A massless particle in a harmonic trap with a soft Coulomb centre: local-energy bounds for a nonlocal operator

In the continuum in three dimensions (ħ = c = 1), H = |p| + V(r), where |p| = √(−∇²) and V = r²/2 − 4/√(1 + r²). Bound the lowest level E for ℓ = 0, ℓ = 1 and ℓ = 3. Gaps are relative to the kinetic energy.

Bounds are rounded outwards (lower ones down, upper ones up). Gaps come from the printed numbers.

Dividing out r^ℓ turns each sector into the radial problem in D = 3 + 2ℓ dimensions. The kernel of |p| is negative off the diagonal, so Barta's inequality survives: E ≥ inf L, with L = V + (|p|ψ)/ψ, for any positive ψ. Take ψ = z^h Q(z), with z = a²/(a² + r²), h = (D + 1)/2 and a polynomial Q. Since z^h is the Poisson kernel, |p| acts on it by a derivative in a, and further derivatives give |p|z^(h+j) = z^h Tⱼ(z)/a, with T₀ = 2hz − 1 and Tⱼ₊₁ = Tⱼ + [Tⱼ/2 − (1 − z)(hTⱼ + zTⱼ′)]/(h + j). For each number of terms, a is chosen anew and linear programs choose Q, which is rounded to integers, and interval arithmetic proves each infimum. The tables show L at a few radii, the Ritz upper bound from the same functions, and the gap between the two bounds.

For ℓ = 0, D = 3, and the recursion starts with T₀ = −1 + 4z, T₁ = −1/4 − 2z + 6z², T₂ = −1/8 − z/2 − 3z² + 8z³ and T₃ = −5/64 − z/4 − 3z²/4 − 4z³ + 10z⁴.
- a = 1 and Q = 1 give L = V + (−1 + 4z) ≥ −1.37, tightest at r ≈ 0.82. This ψ has ⟨|p|⟩ = 3/2 and ⟨V⟩ = 1/2 − 1024/(105π) ≈ −2.6043.
- a = 1.2 and Q = 1 + z give L = V + (−25 + 40z + 120z²)/(24Q) ≥ −1.33, tightest at r ≈ 0.74.
- a = 1.5 and Q = 1 + 1203z + 2306z² give L = V + (−1180 − 7110z + 600z² + 36896z³)/(3Q) ≥ −1.227, tightest at r ≈ 0 and 0.89.
- a = 1.5 and Q = 333 − 3723z + 22704z² − 21735z³ + 10455z⁴ − 1358z⁵ give L ≥ −1.20098, tightest at r ≈ 0.65.
- With four terms the search removed under 15% of the error, so no bound is listed.
terms | L(0.15) | L(0.4) | L(0.8) | L(1.5) | L(4) | lower | upper | gap | lower bound's time
1 | −1.03 | −1.19 | −1.36 | −0.86 | 6.27 | −1.37 | −1.104 | 16% | 9 ms
2 | −1.20 | −1.26 | −1.32 | −0.83 | 6.23 | −1.33 | −1.188 | 8.5% | 0.1 s
3 | −1.224 | −1.216 | −1.225 | −1.086 | 3.453 | −1.227 | −1.2000 | 1.6% | 0.2 s
6 | −1.20082 | −1.20075 | −1.20089 | −1.20041 | 0.967 | −1.20098 | −1.200660 | 0.019% | 0.4 s
With up to eight terms Ritz reaches −1.200665, which leaves a gap of 0.019% of the kinetic energy, itself about 1.68.

For ℓ = 1, D = 5, and the recursion starts with T₀ = −1 + 6z, T₁ = −1/6 − 2z + 8z², T₂ = −1/16 − 3z/8 − 3z² + 10z³ and T₃ = −1/32 − 3z/20 − 3z²/5 − 4z³ + 12z⁴.
- a = 1.2 and Q = 1 give L = V + (−5 + 30z)/6 ≥ −0.22, tightest at r ≈ 1.0. This ψ has ⟨|p|⟩ = 25/12 and ⟨V⟩ ≈ −2.0685.
- a = 1.5 and Q = 1 + 3563z give L = V + (−3569 − 42720z + 171024z²)/(9Q) ≥ −0.132, tightest at r ≈ 0.93.
- a = 1.2 and Q = 1 + 9795z − 12076z² + 4578z³ give L = V + (−81745 − 1259376z + 8947296z² − 11125760z³ + 4394880z⁴)/(96Q) ≥ −0.106, tightest at r ≈ 0.52 and 1.1.
- a = 1.5 and Q = 167 − 2399z + 13581z² − 19457z³ + 12744z⁴ − 3160z⁵ give L ≥ −0.07259, tightest at r ≈ 0.78.
- With three terms the search removed under 15% of the error, so no bound is listed.
terms | L(0.2) | L(0.6) | L(1.2) | L(2.5) | L(6) | lower | upper | gap | lower bound's time
1 | 0.13 | −0.08 | −0.17 | 1.74 | 16.70 | −0.22 | 0.015 | 10% | 9 ms
2 | −0.109 | −0.115 | −0.104 | 1.299 | 14.45 | −0.132 | −0.0690 | 2.7% | 0.1 s
4 | −0.061 | −0.103 | −0.102 | 1.123 | 13.94 | −0.106 | −0.0705 | 1.5% | 0.3 s
6 | −0.07075 | −0.07156 | −0.07148 | −0.0533 | 15.62 | −0.07259 | −0.07142 | 0.051% | 0.4 s
With up to eight terms Ritz reaches −0.07143, which leaves a gap of 0.050% of the kinetic energy, itself about 2.31.

For ℓ = 3, D = 9, and the recursion starts with T₀ = −1 + 10z, T₁ = −1/10 − 2z + 12z², T₂ = −1/40 − z/4 − 3z² + 14z³ and T₃ = −1/112 − z/14 − 3z²/7 − 4z³ + 16z⁴.
- a = 1.5 and Q = 1 give L = V + (−2 + 20z)/3 ≥ 1.54, tightest at r ≈ 1.3. This ψ has ⟨|p|⟩ = 3 and ⟨V⟩ ≈ −1.2572.
- a = 2 and Q = 4 − 19z + 34z² give L = V + (−59 + 1390z − 6600z² + 9520z³)/(40Q) ≥ 1.593, tightest at r ≈ 0 and 1.7.
- a = 2 and Q = 1 − 11z + 60z² + 71z³ give L = V + (−1139 + 6680z − 191760z² + 311360z³ + 636160z⁴)/(1120Q) ≥ 1.617, tightest at r ≈ 0 and 1.5.
- a = 2 and Q = 247 − 885z − 5070z² + 30662z³ − 36071z⁴ + 14803z⁵ give L ≥ 1.66996, tightest at r ≈ 1.0 and 1.7.
- With two terms the search removed under 15% of the error, so no bound is listed.
terms | L(0.25) | L(0.8) | L(1.5) | L(3) | L(8) | lower | upper | gap | lower bound's time
1 | 1.97 | 1.72 | 1.57 | 3.90 | 31.06 | 1.54 | 1.743 | 6.2% | 6 ms
3 | 1.627 | 1.723 | 1.607 | 3.621 | 31.52 | 1.593 | 1.6710 | 2.4% | 0.1 s
4 | 1.646 | 1.715 | 1.621 | 2.825 | 29.43 | 1.617 | 1.6709 | 1.7% | 0.2 s
6 | 1.67333 | 1.67127 | 1.67024 | 1.776 | 31.52 | 1.66996 | 1.670715 | 0.023% | 0.4 s
With up to eight terms Ritz reaches 1.670714, which leaves a gap of 0.023% of the kinetic energy, itself about 3.26.

The step from ℓ = 0 to ℓ = 1 is between 1.1280 and 1.1296.